Frustrating spins 1/2 and 1 on a pentagonal antiprism

Sites 1…5 have spin s = 1; sites 6…10 have spin s = 1/2. H = Σ J Sᵢ·Sⱼ over 20 bonds:
J = 1 on 1–6, 1–7, 2–7, 2–8, 3–8, 3–9, 4–9, 4–10, 5–6, 5–10
J = x on 1–2, 1–5, 2–3, 3–4, 4–5, 6–7, 6–10, 7–8, 8–9, 9–10
As x rises from 0, bound the first point x* at which the ground state's total spin changes.

Bounds are rounded outwards (lower ones down, upper ones up), and the intercepts and slopes of the states' lines are rounded up. Percentages come from the printed bounds.

Write H = A + xB. For x ≤ 0, Lieb–Mattis applies to the sublattices {1…5} and {6…10}, of spins 5×1 = 5 and 5×1/2 = 5/2, so S = 5/2. Let E be the lowest energy with S = 5/2, and F that of the other 7 sectors. Certified diagonalization (<0.1 s) gives, at x = 0:
S | multiplets | energy ≥ | slope ⟨B⟩ ≤
1/2 | 250 | −6.512 | 2.048
3/2 | 378 | −6.811 | 3.469
5/2 | 352 | −7.274 | 5.223
7/2 | 235 | −5.508 | 5.485
9/2 | 115 | −3.392 | 5.579
11/2 | 40 | −0.852 | 5.945
The 2 sectors left out have energy ≥ 1.999.

Split B into solvable pieces, with S(…) summing spins:
  0.5 S₁·S(2,5) ≥ −0.5×1×(2 + 1) = −1.5; likewise S₂·S(1,3), S₃·S(2,4), S₄·S(3,5) and S₅·S(1,4)
  0.5 S₆·S(7,10) ≥ −0.5×(1/2)×(1 + 1) = −0.5; likewise S₇·S(6,8), S₈·S(7,9), S₉·S(8,10) and S₁₀·S(6,9)
Pairs in several pieces get their full J: 2×0.5 = 1 on 1–2, 6–7 (and pairs equivalent by symmetry). So B ≥ −5×1.5 − 5×0.5 = −10. By Weyl, F ≥ −6.811 − 10x while E's state at x = 0 gives E ≤ −7.273 + 5.223x, so x* ≥ 0.462/15.223 ≥ 0.0303.

E and F are concave, so they lie above their chords and below their states' lines ⟨A⟩ + x⟨B⟩. The spin holds while one of E's lines is under F's chords, and has changed once one of F's lines is under E's chords. A coarse scan first finds the spin changed at x = 0.5, so start there.
x = 0.5: E ≥ −5.084 with line −6.365 + 2.565x, and F ≥ −6.274 (S = 1/2) with line −4.966 − 2.613x.
  −7.273 + 5.223x minus F's chord is −0.462 at 0 and 1.6125 at 0.5, so x* ≥ 0.5×0.462/2.0745 ≥ 0.11.
  −4.966 − 2.613x minus E's chord is 2.308 at 0 and −1.1885 at 0.5, so x* ≤ 0.5×2.308/3.4965 ≤ 0.34.
x = 0.2: E ≥ −6.271 with line −7.22 + 4.75x, and F ≥ −6.177 (S = 3/2) with line −6.734 + 2.793x.
  [0, 0.2] is safe: at worst, at 0.2, −6.270 < −6.177.
  −7.22 + 4.75x minus F's chord is −0.093 at 0.2 and 1.429 at 0.5, so x* ≥ 0.2 + 0.3×0.093/1.522 ≥ 0.218.
  −6.734 + 2.793x minus E's chord is 0.0956 at 0.2 and −0.2535 at 0.5, so x* ≤ 0.2 + 0.3×0.0956/0.3491 ≤ 0.283.
x = 0.3: E ≥ −5.815 with line −7.121 + 4.359x, and F ≥ −6.048 (S = 1/2) with line −6.287 + 0.802x.
  −7.22 + 4.75x minus F's chord is −0.093 at 0.2 and 0.253 at 0.3, so x* ≥ 0.2 + 0.1×0.093/0.346 ≥ 0.226.
  −6.287 + 0.802x minus E's chord is 0.1444 at 0.2 and −0.2314 at 0.3, so x* ≤ 0.2 + 0.1×0.1444/0.3758 ≤ 0.239.
x = 0.23: E ≥ −6.13 with line −7.1989 + 4.6476x, and F ≥ −6.1204 (S = 1/2) with line −6.4084 + 1.2528x.
  [0.2, 0.23] is safe: at worst, at 0.23, −6.129 < −6.121.
  −7.1989 + 4.6476x minus F's chord is −0.009552 at 0.23 and 0.24338 at 0.3, so x* ≥ 0.23 + 0.07×0.009552/0.252932 ≥ 0.2326.
  −6.4084 + 1.2528x minus E's chord is 0.009744 at 0.23 and −0.21756 at 0.3, so x* ≤ 0.23 + 0.07×0.009744/0.227304 ≤ 0.2331.

So 0.2326 ≤ x* ≤ 0.2331. The width is 0.21% of the lower end, and Weyl's bound reached 13% of that end. To first order in x, S = 1/2 would cross at (−6.512 + 7.274)/(5.223 − 2.048) ≈ 0.240. Classical spins start to cant near 0.212. Further diagonalization finds a ground state with S = 1/2 at x = 0.234, 0.5, 1, 1.5, 2, 3, 5 and 10.